Error bounds on the quadrupole moment Θ_xx of 2H-1,2,3-triazole

2H-1,2,3-Triazole, C₂H₃N₃, is the planar ring N–NH–N–CH–CH, numbered 1 to 5 in that order. The ring atoms lie on a circle in the yz plane, with z pointing from its centre to N2 and numbers increasing from +z towards +y, and outside bonds are radial. Its bonds, and their symmetric copies, are N1–N2 = 1.32, N3–C4 = 1.32, C4–C5 = 1.43, N–H = 1.01 and C–H = 1.09 Å. Ĥ is the Coulomb Hamiltonian of 6 π electrons (30 more are frozen) in 5 orbitals: π₁² π₂² π₃² of Hartree–Fock (RHF) in cc-pVDZ, and the 2 virtual π combinations closest to the STO-3G space. Its rounded integrals define a finite-basis problem, not the continuum one. Energies are in mEh, with totals counted from E(RHF) = −240.788 Eh. The Fock levels are π₁ −646 (44% on N2), π₂ −393 (38% each on N1 and N3), π₃ −379 (35% on N2), π₄ 231 (30% each on N1 and N3) and π₅ 325 (38% each on C4 and C5). Percentages are uncertified weights of orbitals on atoms and, below, of vectors in excitations i → a of the RHF determinant (only the largest are listed).

ψ is the lowest of 28 ¹A₁ states (in C₂v), and A is the quadrupole moment Θ_xx, ½Σq(3x² − r²) over all charges q, about the centre of nuclear charge (in ea₀²). Operators are projected on these states. Atomic orbitals are the valence STO-3G functions, projected on the active orbitals and Löwdin-orthogonalized. Enclose ⟨A⟩ in ψ from the means E, a and standard deviations σ, Δ of Ĥ, A in trial states φ: the normalized Møller–Plesset wavefunctions through a given order. A sharp floor under the second level may be used. Bounds are rounded outwards. Widths are taken from the printed bounds; other table entries, intermediate steps and diagnostics use unrounded values.

As an exception, ratios quoted in the text come from the printed numbers. Bounds on sin θ are rounded up, and the worst-case cos θ down.

The one-electron matrix of A has the rounded eigenvalues 0.504, 1.138, 1.188, 1.866, 1.944, and the nuclei and frozen electrons add −8.903. Filling the unrounded ones from either end with 3 pairs gives A₋ = −3.25 ≤ A ≤ A₊ = 1.1. Shell by shell, RHF gives −8.903 (nuclei and frozen electrons) + 2×0.693 (π₁) + 2×1.140 (π₂) + 2×1.021 (π₃) ≈ −3.20. The determinant's Δ² = 2×0.134² (π₃ → π₄) + 2×0.0365² (π₁ → π₄) + 2×0.0323² (π₂ → π₅) ≈ 0.202², and its σ² = 221² is 21% π₂² → π₄², 18% π₂ π₃ → π₄ π₅ and 15% π₁ π₂ → π₄ π₅. The second ¹A₁ level (54% π₃ → π₄), rounded down, is β = 249. A verified Cholesky factorization of Ĥ − β plus a rank-one term proves that only ψ lies below it (this step needs the whole matrix, and is not timed below).

Write ψ = φ cos θ + χ sin θ, with χ ⊥ φ. Any admixture of levels above β adds to the spread of φ's energy, so (Temple, Eckart) tan θ ≤ σ/(β − E), which for order 1 is 90.10/(249 + 46.7): at worst, sin θ = 0.2915 and cos θ = 0.9565. If B ⪰ 0 has mean b in φ, Cauchy–Schwarz gives ⟨B⟩ ≥ ⟨ψ|B|φ⟩²/b ≥ (b cos θ − Δ sin θ)²/b for a positive bracket (Weinhold). Here a = −3.153 and Δ = 0.3355. For B = A + 3.25 the bracket is 0.097×0.9565 − 0.3355×0.2915 = −0.005, which adds nothing to A₋. For B = 1.1 − A the bracket is 4.253×0.9565 − 0.3355×0.2915 = 3.970, so ⟨A⟩ ≤ 1.1 − 3.970²/4.253 ≈ −2.60.

The same steps for each trial state, with the milliseconds taken to find it, give:
φ | dimension | ms | E | σ | a | Δ | sin θ ≤ | lower | upper
RHF | 1 | <0.1 | 0.0 | 221 | −3.196 | 0.202 | 0.665 | A₋ | −1.10
order 1 | 16 | 0.2 | −46.7 | 90.1 | −3.153 | 0.336 | 0.292 | A₋ | −2.60
order 2 | 28 | 0.3 | −54.6 | 42.2 | −3.115 | 0.427 | 0.138 | −3.21 | −2.91
order 3 | 28 | 0.3 | −56.3 | 20.8 | −3.093 | 0.471 | 0.0681 | −3.16 | −3.00
order 4 | 28 | 0.4 | −56.7 | 10.4 | −3.082 | 0.492 | 0.0341 | −3.114 | −3.043
order 6 | 28 | 0.5 | −56.8 | 2.55 | −3.074 | 0.507 | 0.00833 | −3.083 | −3.065
order 8 | 28 | 0.6 | −56.8 | 0.581 | −3.0726 | 0.510 | 0.00190 | −3.0746 | −3.0706

The RHF value, −3.19563, is first excluded by order 3, and order 8 proves that correlation in this space raises ⟨A⟩ by 0.1210 to 0.1251 ea₀². ⟨A⟩ is negative, as RHF is the first to prove. The width at order 8 is 3.2% of 0.124, the distance from RHF's −3.196 to the uncertified true −3.072.

Diagonalization (uncertified) gives E₀ = −56.80 and ⟨A⟩ = −3.07228, and locates the slack. For some of the trial states, the table compares the bound on sin θ that an exact E₀ would allow with the true value, and then shows what the error χ is made of and how much it changes ⟨A⟩:
φ | E − E₀ | Eckart's √((E − E₀)/(β − E₀)) | true sin θ | χ | cosine of χ and (A − a)φ | linear term, sin 2θ ⟨χ, Aφ⟩ | ⟨A⟩ − a
order 1 | 10 | 0.19 | 0.12 | 90% doubles | 0.71 | 0.054 | 0.080
order 2 | 2.2 | 0.086 | 0.055 | 81% doubles | 0.77 | 0.036 | 0.042
order 3 | 0.53 | 0.042 | 0.027 | 73% doubles | 0.74 | 0.019 | 0.021
order 4 | 0.13 | 0.021 | 0.014 | 66% doubles | 0.68 | 0.0093 | 0.0097
order 6 | 0.0076 | 0.0050 | 0.0034 | 55% doubles | 0.55 | 0.0019 | 0.0019

At order 2, the bound on sin θ is 2.5 times the truth: it allows for an error only 306 above E₀, while the root-mean-square excitation is 763.

With order 8's sin θ ≤ 0.00190, other observables are bounded too:
observable | range | RHF | a | Δ | lower | upper
N2–N3 π bond order, ½(u†v + v†u) summed over spin, for their atomic p_x orbitals u and v, averaged over its C₂v images | [−0.71, 0.71] | 0.4997 | 0.4757 | 0.276 | 0.4746 | 0.4768
C5–N1 spin correlation, the scalar product of the π spins on the two atoms, averaged over its C₂v images | [−0.75, 0.25] | −0.2218 | −0.3134 | 0.304 | −0.3146 | −0.3122